Ground-state conditions on ⟨ZZ⟩ for the mixed-field Ising antiferromagnet on the hyperkagome lattice, g = 2, h = 5

Spins 1/2 with Pauli matrices X, Y, Z sit on the infinite hyperkagome lattice (corner-sharing triangles in three dimensions). Its 3D cell has six sites (A1 to A6), and A4(0,1,0) is A4 shifted by (0,1,0) cells. Each cell's twelve bonds are equivalent, with J = 1: A1–A2, A1–A3, A1–A4, A1–A5, A2–A4(0,1,0), A2–A5, A2–A6(1,1,0), A3–A4, A3–A5(0,0,1), A3–A6, A4–A6(1,0,0), A5–A6(0,0,−1).
H = Σ J ZᵢZⱼ − h Σ Xᵢ − g Σ Zᵢ counts each bond once, with g = 2 and h = 5. Bound z, the mean of ⟨ZZ⟩ over the bonds, from both sides, for every periodic state that has the least energy per site, e.

Bounds and ranges are rounded outwards (lower ends down, upper ends up). Widths and percentages come from the printed numbers.

Let z be the mean of ⟨ZZ⟩ over the bonds, x that of ⟨X⟩ over the sites and m that of ⟨Z⟩ over the sites. Then e = 2z − 5x − 2m. A ground state is stationary, ⟨[H, O]⟩ = 0 for any local O. It is also stable, ⟨P†[H, P]⟩ ≥ 0, as no local operator P can lower its energy (Bratteli–Kishimoto–Robinson). Both conditions are linear in the state, so they survive averaging over symmetries.

Call A1 site 0 and its neighbours A2, A3, A4, A5 sites 1 to 4. Then
  [H, Z₀]/2i = 5Y₀
  [H, Y₀]/2i = 2X₀ − 5Z₀ − X₀Z₁ − X₀Z₂ − X₀Z₃ − X₀Z₄
For P = aZ₀ + ibY₀, stability reads a²(5x) + 2ab(5) + b²(2m + 5x − 4z) ≥ 0 for all real a and b. In particular a = ±b gives 10x + 2m − 4z + 10 ≥ 0 and 10x + 2m − 4z − 10 ≥ 0.
Stationarity of Y₀Z₁, with equivalent strings merged, is
  −x + 2⟨X₀Z₁⟩ + 5⟨Y₀Y₁⟩ − 5z − ⟨X₀Z₁Z₂⟩ − ⟨X₀Z₁Z₃⟩ − ⟨X₀Z₁Z₄⟩ = 0.

Any state bounds e from above. These repeat a unit along the given cell vectors, perhaps with commuting or disjoint gates on top, so that interval arithmetic can evaluate them on the infinite lattice.
optimized unit | repeated by | e ≤
six unentangled spins | (1,0,0) (0,1,0) (0,0,1) | −5.2207
six spins with 12 commuting gates exp(−iθSᶻSᶻ), one a bond, in local axes | (1,0,0) (0,1,0) (0,0,1) | −5.2999
one 13-site and one 11-site cluster | (1,2,0) (1,1,2) (1,0,0) | −5.2760
one 13-site and one 11-site cluster joined by five 4-site gates | (1,2,1) (1,1,−1) (1,0,1) | −5.3011

The matrix ⟨P†Q⟩ over any list of operators is positive semidefinite in every state. A ground state averaged over symmetries keeps its energy, so entries can be equated under translations and 24 point operations, and many vanish or coincide by spin symmetries and time reversal. Optimizing over the remaining entries, or moments, is a semidefinite program, whose dual certificate is verified in interval arithmetic. The list is centred on A1, with 1 included, and reach is the sum of an operator's sites' distances from the centre, in bonds. This positivity uses X, Y, Z to reach 2 (39); H's own bond strings to reach 4 (18); other Pauli strings on bonds to reach 2 (48); products of spins two steps apart to reach 2 (108). Stability uses X, Y, Z to reach 2 (39); bond strings to reach 2 (54). The equations come from those short products O of two listed operators whose commutator needs no new moment. Each row minimizes and maximizes z, and also e where no trial energy is assumed.
row | constraints | moments | equations | z | width, of the possible 2 | e | seconds for z
1 | positivity, and e at most the unentangled state's | 803 | 0 | −0.127 to 0.073 | 10% | ≥ −5.3018 | 2
2 | positivity, and e at most the best trial state's | 803 | 0 | −0.043 to −0.025 | 0.90% | ≥ −5.3018 | 2
3 | positivity and stationarity, with no trial state | 803 | 36 | −0.333 to 0.519 | 43% | −5.3018 to 5.9752 | 1
4 | row 3, and stability for P on one site | 803 | 36 | −0.044 to −0.023 | 1.1% | −5.3018 to −5.2215 | 2
5 | row 3, and stability for sums of one-site operators | 923 | 60 | −0.035 to −0.033 | 0.10% | −5.3017 to −5.2985 | 2
6 | row 5, with bond strings in those sums | 1477 | 196 | −0.034 to −0.033 | 0.050% | −5.3017 to −5.3015 | 6
7 | row 6 without stationarity | 1477 | 0 | −0.035 to −0.033 | 0.10% | −5.3017 to −5.3014 | 5
8 | row 6, and e at most the best trial state's | 1477 | 196 | −0.034 to −0.033 | 0.050% | ≥ −5.3017 | 6
9 | row 8 with longer lists | 3497 | 451 | −0.034 to −0.033 | 0.050% | ≥ −5.3017 | 50

Row 9 takes H's own bond strings to reach 5 (34); three-spin products to reach 2 (162) for positivity and X, Y, Z to reach 3 (87) for stability. The trial energy alone (row 2) leaves a window of 0.018, stability and stationarity alone (row 6) leave 0.001, and together (row 8) they leave 0.001. With no wavefunction at all, the conditions prove e ≤ −5.3015, which beats every trial state here.

The rows' certificates aren't printed. Row 5 gives the best lower bound on e, and row 6 the best upper one. So −5.3017 ≤ e ≤ −5.3015. Diagonalizing 12 sites with periods (1,1,0) (1,0,1) (0,1,1) gives an uncertified −5.3021, which the lower bound rules out for the infinite lattice.
The result is −0.034 ≤ z ≤ −0.033, from row 6. The unentangled state has 0.048, which is ruled out, and the best trial state has −0.033. Row 8 also bounds other symmetry-averaged means:
mean | proved range
x | 0.962 to 0.964
m | 0.209 to 0.210
ZZ on A1–A6 (2 steps apart) | 0.052 to 0.055
ZZ on A1–A2(0,−1,0) (2 steps apart) | 0.052 to 0.055
ZZ on A1–A2(0,0,1) (3 steps apart) | 0.038 to 0.048
ZZ on A1–A2(−1,−1,0) (3 steps apart) | 0.036 to 0.049

At other fields, row 6 needs no trial state to give:
h | z | e | width of e's range, relative to its lower end
2 | −0.072 to −0.061 | −2.4902 to −2.4847 | 0.22%
3 | −0.048 to −0.044 | −3.4025 to −3.4013 | 0.035%
4 | −0.039 to −0.037 | −4.3443 to −4.3439 | 0.0092%
6 | −0.032 to −0.030 | −6.2688 to −6.2686 | 0.0032%
7 | −0.030 to −0.029 | −7.2425 to −7.2423 | 0.0028%
9 | −0.027 to −0.025 | −9.2030 to −9.2028 | 0.0022%